Levels of a shifted logarithmic potential, bounded by its classical partition function

In the continuum in three dimensions, H = −∇² + V(r) (ħ = 1, mass ½), with V(r) = 10 ln(1 + r). Bound the lowest level E for ℓ = 0, 1, 2, 3, 4, 9 and 10, from integrals of the Boltzmann factor e^(−tV). Errors, in brackets, are relative to the kinetic energy.

Bounds are rounded outwards (lower ones down, upper ones up). Errors come from the printed numbers, unless stated otherwise.

Dividing out r^ℓ makes each of these levels a ground state in D = 3 + 2ℓ dimensions. There the classical partition function is Z = cJ/t^(D/2), with J = ∫r^(D−1) e^(−tV) dr and c = 2^(1−D)/Γ(D/2). Golden–Thompson gives e^(−tE) ≤ Z for every t (Symanzik's bound). One can instead bound the kinetic energy by the density's entropy (log-Sobolev), and then use Gibbs' variational principle. That raises the bound to E ≥ (D ln(e/2) − ln Z)/t, which is exact for an oscillator. For comparison, Hardy's inequality gives E ≥ min[V + 0.25(D − 2)²/r²]. From above, ψ = e^(−tV/2) has the energy ⟨V⟩ + 0.25t²⟨V′²⟩, where V′ = 10/(1 + r). Integrals are enclosed in interval arithmetic, and errors are measured from the middle of a validated node count's interval.

For ℓ = 0, D = 3, c = 1/(2√π) and 8.529 < E < 8.530, with a kinetic energy near 2.26.
- Hardy's inequality gives the minimum of V + 0.25/r², at r ≈ 0.41, so E ≥ 4.92 (160%).
- Symanzik, at t = 0.8: J ≈ 0.009524 and ln Z ≈ −5.585, so E ≥ 6.98 (69%).
- Log-Sobolev, at t = 0.71: J ≈ 0.01568, so tE is at least about 0.921 + 4.907, and E ≥ 8.20 (15%). Numerically, Gibbs' step causes 85% of the unrounded error.
- The trial state, at t = 0.64: ⟨V⟩ ≈ 7.066 and ⟨V′²⟩ ≈ 31.588, so E ≤ 10.31 (79%).

The log-Sobolev bound in the other sectors:
ℓ | c | t | J | ln Z | lower
1 | 1/(12√π) | 0.93 | 0.002759 | −8.769 | 11.07 (12%)
2 | 1/(120√π) | 1.1 | 0.001190 | −12.427 | 13.24 (11%)
3 | 1/(1680√π) | 1.4 | 0.0001554 | −18.283 | 15.03 (10%)
4 | 1/(30240√π) | 1.6 | 0.00006660 | −23.091 | 16.54 (9.1%)
9 | 1/(670442572800√π) | 2.6 | 3.764×10⁻⁶ | −50.326 | 21.83 (6.7%)
10 | 1/(28158588057600√π) | 2.8 | 2.477×10⁻⁶ | −56.290 | 22.62 (6.4%)

The other two lower bounds, the trial state's upper bound, and the true level with its uncertified kinetic energy:
ℓ | Hardy | Symanzik | trial state | E between | ⟨T⟩
1 | 9.17 (79%) | 9.50 (68%) | 13.28 (66%) | 11.415 and 11.416 | 2.83
2 | 11.93 (52%) | 11.46 (67%) | 15.54 (61%) | 13.602 and 13.603 | 3.20
3 | 14.03 (39%) | 13.08 (67%) | 17.35 (57%) | 15.375 and 15.376 | 3.45
4 | 15.75 (31%) | 14.46 (66%) | 18.87 (55%) | 16.871 and 16.872 | 3.65
9 | 21.49 (15%) | 19.39 (65%) | 24.24 (51%) | 22.110 and 22.111 | 4.16
10 | 22.32 (14%) | 20.14 (65%) | 25.04 (51%) | 22.890 and 22.891 | 4.22

Hardy beats Symanzik for ℓ = 2, 3, 4, 9 and 10, but never beats log-Sobolev here.